Choosing moments to bound the energy of a C₈H₈ non-Kekulé diradical with one square in the Pariser–Parr–Pople model

The molecule is C₈H₈, with the SMILES [CH2]C1=CC([CH2])=C1C=C. Its eight carbons, numbered in that order, have one π orbital each, and the eight bonds are 1–2–3–4–5, 6–7–8, 2–6 and 4–6. The Hamiltonian is H = −t Σ hᵢⱼ + U Σ nᵢ↑nᵢ↓ + Σ Vᵢⱼ(nᵢ − 1)(nⱼ − 1), where hᵢⱼ = Σσ (c†ᵢσ cⱼσ + h.c.) hops along a bond. Here t = 2.4 eV and U = 11.26 eV. The geometry is idealized as flat, with bonds of 1.4 Å, regular rings, radial bonds from the rings and 120° angles in the chains; 2–6–7–8 is trans. The last sum has each pair of atoms once. At r Å apart, Vᵢⱼ is Ohno's form U/√(1 + (Ur/14.4)²) rounded to 0.01 eV, which at the shortest distances gives 7.59 eV at 1.40 Å, 6.11 eV at 1.98 Å and 5.25 eV at 2.425 Å.

E₀ is the lowest energy of this finite lattice model with eight π electrons. Which of 11 families of constraints raise a lower bound on it most cheaply?

Bounds are rounded outwards (lower ones down, upper ones up), and in the table of candidates, shares between 1.5% and 2% are rounded down. Unless stated otherwise, gaps and percentages come from the printed numbers.

The Hückel levels are ±5.660, ±2.878, ±2.400 and 0 (twice) eV, so eight free electrons leave an open shell, with two in the two orbitals at 0 eV, at a total of −21.88 eV. With the interaction, the best determinant found, with Sᶻ = 1, gives E₀ ≤ −14.767 eV, and a Lanczos vector of spin 1 over 4900 determinants gives E₀ ≤ −15.577 eV. Their difference, 0.810 eV, serves as the correlation energy.

A ground state makes the matrix ⟨A†B⟩ positive semidefinite for A, B in any list of operators, and has ⟨A†(Σnᵢ − 8)⟩ = 0, so the least ⟨H⟩ under these conditions is a lower bound. The first list has 1, cᵢσ, nᵢ, nᵢ↑nᵢ↓, cᵢ↑cᵢ↓, the spins Sᵢ and their adjoints. Averaging over spin rotations and particle–hole conjugation leaves 135 unknown moments, and the bound is −21.877 eV, which up to rounding is no better than dropping the interaction. No state has the optimal moments found. They make atom 7 empty, single and double with probabilities p₀ = 0.000, p₁ = 1.000 and p₂ = 0.000, for which Cauchy–Schwarz limits √(⟨h₆₇⟩² + ⟨h₇₈⟩²) to √(8p₁)(√p₀ + √p₂) = 0.00, yet they have √(1.158² + 1.556²) = 1.94.

At atom 2 the equations of motion are
  [c₂↑, H] = −2.4c₁↑ − 2.4c₃↑ − 2.4c₆↑ + 11.26n₂↓c₂↑ + φc₂↑,
  [n₂↓c₂↑, H] = 11.26n₂↓c₂↑ + φn₂↓c₂↑ − 2.4(n₂↓c₁↑ − S⁻₂c₁↓ + c†₁↓c₂↑c₂↓) − 2.4(n₂↓c₃↑ − S⁻₂c₃↓ + c†₃↓c₂↑c₂↓) − 2.4(n₂↓c₆↑ − S⁻₂c₆↓ + c†₆↓c₂↑c₂↓),
where φ = 7.59(n₁ − 1) + 7.59(n₃ − 1) + 7.59(n₆ − 1) + 6.11(n₄ − 1) + … is the potential of the other atoms.
They suggest some of these 11 candidates, each taken together with adjoints, spin-rotated images and i ↔ j:
- Hubbard operators: nᵢ↓cᵢ↑ on the 8 atoms
- bond hops: c†ᵢσ cⱼσ′ on the 8 bonds
- bond pairs: cᵢσ cⱼσ′ on the 8 bonds
- spin-dressed electrons: Sᶻᵢcⱼ↑ + S⁻ᵢcⱼ↓ on the 8 bonds
- charge-dressed electrons: nᵢcⱼ↑ on the 8 bonds
- pair-dressed holes: c†ⱼ↓cᵢ↑cᵢ↓ on the 8 bonds
- exchange operators: Sᵢ·Sⱼ on the 8 bonds
- spin twists: Sᵢ×Sⱼ on the 8 bonds
- distant spin dressings: Sᶻᵢcₖ↑ + S⁻ᵢcₖ↓ on the 9 pairs i, k two bonds apart
- distant charge dressings: nᵢcₖ↑ on the 9 pairs i, k two bonds apart
- three-site density matrices: ρ ⪰ 0 on the 11 connected triples

Each round tries every candidate left. The table gives the share of the remaining gap that it closes, and in brackets the moments that it adds. Of those that close at least 2% and a third of the round's largest share, the best per added moment is kept. A row ends when its family is kept. We stop after six rounds. Figures for sets whose bounds aren't printed use unrounded values.

candidate | round 1 | round 2 | round 3 | round 4 | round 5 | round 6
Hubbard operators | 53% (41)
bond hops | 67% (147) | 42% (147)
bond pairs | 30% (56) | 0% (56) | 5% (30) | 26% (30)
spin-dressed electrons | 0% (101) | 23% (141) | 32% (130)
charge-dressed electrons | 42% (101) | 39% (141) | 23% (130) | 43% (198) | 32% (198)
pair-dressed holes | 34% (82) | 3% (130) | 7% (108) | 26% (198) | 7% (198) | 11% (266)
exchange operators | 0% (76) | 0% (76) | 1.8% (132) | 4% (110) | 1% (110) | 0% (110)
spin twists | 0% (28) | 0% (28) | 0.5% (84) | 1.8% (62) | 3% (62) | 1% (62)
distant spin dressings | 0% (118) | 16% (166) | 21% (166) | 7% (244) | 10% (244) | 14% (310)
distant charge dressings | 0% (118) | 34% (166) | 14% (166) | 7% (271) | 4% (271) | 14% (274)
three-site density matrices | 54% (400) | 33% (374) | 24% (319) | 38% (275) | 19% (275) | 18% (231)

round | added | moments | largest block | seconds for the kept set | E₀ ≥ | gap/correlation energy
1 | Hubbard operators | 176 | 16 | 0.07 | −18.544 | 366%
2 | bond hops | 323 | 17 | 0.2 | −17.301 | 213%
3 | spin-dressed electrons | 453 | 32 | 0.2 | −16.745 | 144%
4 | bond pairs | 483 | 32 | 0.3 | −16.444 | 107%
5 | charge-dressed electrons | 681 | 48 | 0.6 | −16.165 | 73%
6 | three-site density matrices | 912 | 48 | 1.7 | −16.060 | 60%

The distant charge dressings work together with the Hubbard operators: they raise the bound by under 0.001 eV in round 1, but by 0.998 eV in round 2. Once the Hubbard operators are in, the gain from pair-dressed holes falls from 2.130 eV to 0.098 eV. Leaving one family out of the final set multiplies its gap by 1.27 (Hubbard operators), 1.76 (bond hops), 2.2 (spin-dressed electrons), 1.01 (bond pairs), 1.45 (charge-dressed electrons) and 1.22 (three-site density matrices).

Here are some uncertified moments of the optima found, beside the trial state's. Some spin correlations are left out.

moment | round 1 | round 2 | round 6 | trial state
⟨n₁↑n₁↓⟩ | 0.101 | 0.105 | 0.121 | 0.127
⟨n₂↑n₂↓⟩ | 0.208 | 0.200 | 0.195 | 0.195
⟨n₃↑n₃↓⟩ | 0.110 | 0.101 | 0.131 | 0.125
⟨n₄↑n₄↓⟩ | 0.197 | 0.200 | 0.196 | 0.196
⟨n₅↑n₅↓⟩ | 0.114 | 0.106 | 0.122 | 0.128
⟨h₁₂⟩ | 1.384 | 1.375 | 1.372 | 1.419
⟨h₂₃⟩ | 0.971 | 0.953 | 0.915 | 0.881
⟨h₂₆⟩ | 0.792 | 0.830 | 0.749 | 0.707
⟨h₃₄⟩ | 0.943 | 0.950 | 0.913 | 0.877
⟨h₄₅⟩ | 1.427 | 1.375 | 1.370 | 1.418
⟨S₁·S₂⟩ | – | – | −0.310 | −0.325
⟨S₂·S₃⟩ | – | – | −0.138 | −0.149
⟨S₂·S₆⟩ | – | – | −0.094 | −0.097
⟨S₃·S₄⟩ | – | – | −0.138 | −0.147

The mean occupations per one-electron orbital, each rounded on its own, are:

level | round 1 | round 2 | round 6 | trial state
−5.660 | 1.997 | 1.992 | 1.975 | 1.969
−2.878 | 1.972 | 1.963 | 1.927 | 1.920
−2.400 | 1.956 | 1.957 | 1.902 | 1.892
0.000 | 1.000 | 1.000 | 1.000 | 1.000
2.400 | 0.045 | 0.043 | 0.098 | 0.108
2.878 | 0.028 | 0.037 | 0.073 | 0.080
5.660 | 0.003 | 0.008 | 0.025 | 0.031

With the multipliers checked in interval arithmetic, the families kept give −16.060 ≤ E₀ ≤ −15.577 eV. For the plain Hubbard model on the same graph, in units of t, here is the bracket with the first list and Hubbard operators, and the share of it that one more family closes.

model | Hubbard, U = 1t | Hubbard, U = 2t | Hubbard, U = 4t
E₀ ≤ | −7.469 | −6.128 | −4.263
E₀ ≥ | −7.755 | −6.657 | −5.075
bond hops | <0.1% | 1% | 2%
bond pairs | 0% | 0% | 0%
spin-dressed electrons | 67% | 64% | 59%
charge-dressed electrons | 13% | 16% | 17%
pair-dressed holes | 11% | 9% | 7%
exchange operators | 0% | 0% | 0%
spin twists | 0% | 0% | 0%
distant spin dressings | 46% | 40% | 33%
distant charge dressings | 12% | 8% | 4%
three-site density matrices | 17% | 20% | 27%